Building Bazley's bound for ¹A₁, ³T₂ and ¹T₂ in H₅³⁺ (centred tetrahedron, R = 2 bohr)

Two electrons move in the continuum around fixed nuclei: H(2), H(3), H(4) and H(5) form a regular tetrahedron, at a distance R from H(1) at its centre, where R = 2. In atomic units Ĥ = h₁ + h₂ + 1/r₁₂, with h = −∇²/2 − 1/r_H(1) − 1/r_H(2) − 1/r_H(3) − 1/r_H(4) − 1/r_H(5). Energies omit the nuclear repulsion, 4·1/2 + 6·1/3.266 ≈ 3.837. The point group is Td, with H(1) at (0, 0, 0) and H(2) at (1.15, 1.15, 1.15) and the others placed by symmetry. In each of the sectors ¹A₁ (totally symmetric), ³T₂ (transforming like z) and ¹T₂, the levels are E₀ ≤ E₁ ≤ …, with each multiplet counted once. Which configurations carry the lower bound on E₀?

Bounds are rounded outwards (lower ones down, upper ones up). Gaps and percentages come from the printed numbers.

The states of h below −0.63 are counted by the eigenvalues above 1 of its Birman–Schwinger kernel. Expanding that in 1425 Sturmians, with a bound on the rest, shows that eigenvalue number 27 is at most 0.954, so there are only 26: 4×a₁ + 5×t₂ + 2×e + t₁. Gaussian orbitals |i⟩ approximate those, and 2×t₂ + 2×a₁ + e more, marked °, allow for correlation. Bounds on their residuals prove h ≥ Σ eᵢ|i⟩⟨i| − 0.63(1 − P), where P projects on all 36. These are the main ones used below, with their radius about the centre of charge, their mean inverse distance from each kind of centre (which shows where they sit) and their e:

orbital | √⟨r²⟩ | ⟨1/r_H(1)⟩ | ⟨1/r_H(2)⟩ | e
1a₁ | 1.43 | 1.10 | 0.51 | −2.4767
1t₂ | 2.18 | 0.55 | 0.54 | −1.8253
2a₁ | 2.54 | 0.78 | 0.46 | −1.4647
2t₂ | 2.72 | 0.44 | 0.41 | −1.2226
1e | 3.0 | 0.39 | 0.36 | −1.1069
3t₂ | 4.1 | 0.34 | 0.29 | −0.9313
3a₁ | 3.9 | 0.33 | 0.35 | −0.9062
4a₁ | 4.5 | 0.36 | 0.27 | −0.7732
6t₂° | 3.3 | 0.62 | 0.41 | −0.5154
6a₁° | 3.4 | 1.17 | 0.39 | −0.3556
3e° | 4.2 | 0.43 | 0.35 | −0.3004

Without repulsion a configuration has its bare energy, the sum of its e. A state with an electron outside P is only known to lie above −2.4767 − 0.63 = −3.1067, a ceiling on every bound from these orbitals. Bazley's projection restores part of the repulsion: by Cauchy–Schwarz, 1/r₁₂ is at least the operator that is (Q r₁₂ Q)⁻¹ on a set Q of configurations and 0 elsewhere, so that replacement lowers every level. A bound is set either by an eigenvalue of the matrix inside Q or by something left outside. Q starts from the lowest configuration. Each later step adds the lowest one outside if that holds the bound down, and otherwise the one that gains most at that step. The first few give a certificate: with their bare energies D on a diagonal and a rounded matrix M ≥ Q r₁₂ Q, completing squares in D + M⁻¹ − x leaves as many negative ones as there are eigenvalues below x. That is done with the exact M⁻¹ and shown rounded, without terms under 0.0005, and rounding M and x can leave it a little below the table's row for the same configurations. The conclusions use each table's last row, and not these short certificates.

¹A₁ has 6·7/2 (a₁⊗a₁) + 7·8/2 (t₂⊗t₂) + 3·4/2 (e⊗e) + 1·2/2 (t₁⊗t₁) = 56 configurations. From above, 64 correlated Gaussians give −4.3313, which leaves 0.6221 to recover from bare (1a₁)².

added to Q | its bare energy | bound set by | E₀ ≥ | recovered
(1a₁)² | −2.4767 − 2.4767 = −4.9534 | Q's matrix | −4.4107 | 87.2%
1a₁ 2a₁ | −2.4767 − 1.4647 = −3.9414 | Q's matrix | −4.3867 | 91.1%
(1t₂)² | −1.8253 − 1.8253 = −3.6506 | Q's matrix | −4.3746 | 93.0%
1t₂ 3t₂ | −1.8253 − 0.9313 = −2.7566 | Q's matrix | −4.3710 | 93.6%
1t₂ 6t₂° | −1.8253 − 0.5154 = −2.3407 | Q's matrix | −4.3665 | 94.3%
1a₁ 4a₁ | −2.4767 − 0.7732 = −3.2499 | Q's matrix | −4.3648 | 94.6%
1a₁ 6a₁° | −2.4767 − 0.3556 = −2.8323 | Q's matrix | −4.3623 | 95.0%
all 56 |  | Q's matrix | −4.3483 | 97.3%

For the first three, with x = −4.376:

rows of M | rows of M⁻¹, to four decimals | diagonal of D + M⁻¹ − x
1.843  −0.613  0.450 | 0.6041  0.1243  −0.0825 | 0.0267
−0.613  2.576  −0.609 | 0.1243  0.4388  0.0888 | 0.8734
0.450  −0.609  2.379 | −0.0825  0.0888  0.4587 | 1.1841

The quadratic form is about 1.184(v₃ − 0.070v₁ + 0.075v₂)² + 0.867(v₂ + 0.150v₁)² + 0.0013v₁². Outside Q nothing is below 1a₁ 3a₁ at −3.3829, so E₀ ≥ −4.376, against the table's −4.3746.

³T₂ has 6·7 (a₁⊗t₂) + 7·6/2 (t₂⊗t₂) + 7·3 (t₂⊗e) + 7·1 (t₂⊗t₁) + 3·1 (e⊗t₁) = 94 configurations. From above, 128 correlated Gaussians give −3.8969, which leaves 0.4051 to recover from bare 1a₁ 1t₂.

added to Q | its bare energy | bound set by | E₀ ≥ | recovered
1a₁ 1t₂ | −2.4767 − 1.8253 = −4.3020 | Q's matrix | −3.9301 | 91.8%
1t₂ 2a₁ | −1.8253 − 1.4647 = −3.2900 | Q's matrix | −3.9209 | 94.1%
1a₁ 3t₂ | −2.4767 − 0.9313 = −3.4080 | Q's matrix | −3.9169 | 95.1%
1t₂ 2t₂ | −1.8253 − 1.2226 = −3.0479 | Q's matrix | −3.9139 | 95.8%
1a₁ 6t₂° | −2.4767 − 0.5154 = −2.9921 | Q's matrix | −3.9113 | 96.4%
1t₂ 1e | −1.8253 − 1.1069 = −2.9322 | Q's matrix | −3.9101 | 96.7%
2a₁ 3t₂ | −1.4647 − 0.9313 = −2.3960 | Q's matrix | −3.9090 | 97.0%
all 94 |  | Q's matrix | −3.9012 | 98.9%

For the first three, with x = −3.92:

rows of M | rows of M⁻¹, to four decimals | diagonal of D + M⁻¹ − x
2.70  −0.56  −0.42 | 0.3893  0.0630  0.0379 | 0.0073
−0.56  3.37  0.15 | 0.0630  0.3074  −0.0048 | 0.9374
−0.42  0.15  4.06 | 0.0379  −0.0048  0.2504 | 0.7624

The quadratic form is about 0.937(v₂ + 0.067v₁ − 0.005v₃)² + 0.762(v₃ + 0.050v₁)² + 0.0012v₁². Outside Q nothing is below 1a₁ 2t₂ at −3.6993, so E₀ ≥ −3.92, against the table's −3.9169.

¹T₂ has 6·7 (a₁⊗t₂) + 7·8/2 (t₂⊗t₂) + 7·3 (t₂⊗e) + 7·1 (t₂⊗t₁) + 3·1 (e⊗t₁) + 1·2/2 (t₁⊗t₁) = 102 configurations. From above, 128 correlated Gaussians give −3.7869, which leaves 0.5151 to recover from bare 1a₁ 1t₂.

added to Q | its bare energy | bound set by | E₀ ≥ | recovered
1a₁ 1t₂ | −2.4767 − 1.8253 = −4.3020 | Q's matrix | −3.8409 | 89.5%
1a₁ 3t₂ | −2.4767 − 0.9313 = −3.4080 | Q's matrix | −3.8311 | 91.4%
1a₁ 6t₂° | −2.4767 − 0.5154 = −2.9921 | Q's matrix | −3.8223 | 93.1%
(1t₂)² | −1.8253 − 1.8253 = −3.6506 | Q's matrix | −3.8169 | 94.2%
1t₂ 2t₂ | −1.8253 − 1.2226 = −3.0479 | Q's matrix | −3.8134 | 94.9%
1t₂ 1e | −1.8253 − 1.1069 = −2.9322 | Q's matrix | −3.8112 | 95.3%
1t₂ 3e° | −1.8253 − 0.3004 = −2.1257 | Q's matrix | −3.8106 | 95.4%
all 102 |  | Q's matrix | −3.8004 | 97.4%

For the first three, with x = −3.826:

rows of M | rows of M⁻¹, to four decimals | diagonal of D + M⁻¹ − x
2.18  −0.54  −0.31 | 0.4915  0.0868  0.0796 | 0.0155
−0.54  4.02  −1.05 | 0.0868  0.2886  0.1078 | 0.7066
−0.31  −1.05  3.06 | 0.0796  0.1078  0.3719 | 1.2058

The quadratic form is about 1.206(v₃ + 0.066v₁ + 0.089v₂)² + 0.697(v₂ + 0.114v₁)² + 0.0012v₁². Outside Q nothing is below 1a₁ 2t₂ at −3.6993, so E₀ ≥ −3.826, against the table's −3.8223.

Taking out of the full Q every configuration with an orbital of one symmetry lowers the bounds by:

orbitals | ¹A₁ | ³T₂ | ¹T₂
a₁ | 0.6051 (to bare (1a₁)²) | 0.4008 (to bare 1a₁ 1t₂) | 0.5016 (to bare 1a₁ 1t₂)
t₂ | 0.0280 | 0.4008 (to bare 1a₁ 1t₂) | 0.5016 (to bare 1a₁ 1t₂)
e | 0.0011 | 0.0025 | 0.0058
t₁ | under 0.0001 | 0.0002 | 0.0003

The full bounds took 28 s. In the vector that attains each (uncertified), the slack comes from the projected repulsion and from replacing h by e. Those two parts reach from the unrounded bound up to that vector's own true energy, and so need not add up to the gap to the Gaussians' upper bound. That gap is also given relative to the ionization energy (the ion's ground energy, from a separate trial function, less this level's upper bound: −2.476 + 4.331 = 1.855 for ¹A₁, −2.476 + 3.896 = 1.420 for ³T₂, −2.476 + 3.786 = 1.310 for ¹T₂).

sector | leading weights | true − projected repulsion | ⟨h₁ + h₂⟩ − bare | gap
¹A₁ | (1a₁)² 0.949, 1a₁ 2a₁ 0.036, (1t₂)² 0.010 | 0.5678 − 0.5469 = 0.0209 | 0.0009 | 0.0170 (0.92%)
³T₂ | 1a₁ 1t₂ 0.985, 1t₂ 2a₁ 0.0065, 1a₁ 3t₂ 0.0043 | 0.3887 − 0.3848 = 0.0039 | 0.0010 | 0.0043 (0.30%)
¹T₂ | 1a₁ 1t₂ 0.943, (1t₂)² 0.027, 1a₁ 3t₂ 0.015 | 0.4714 − 0.4553 = 0.0161 | 0.0019 | 0.0135 (1.0%)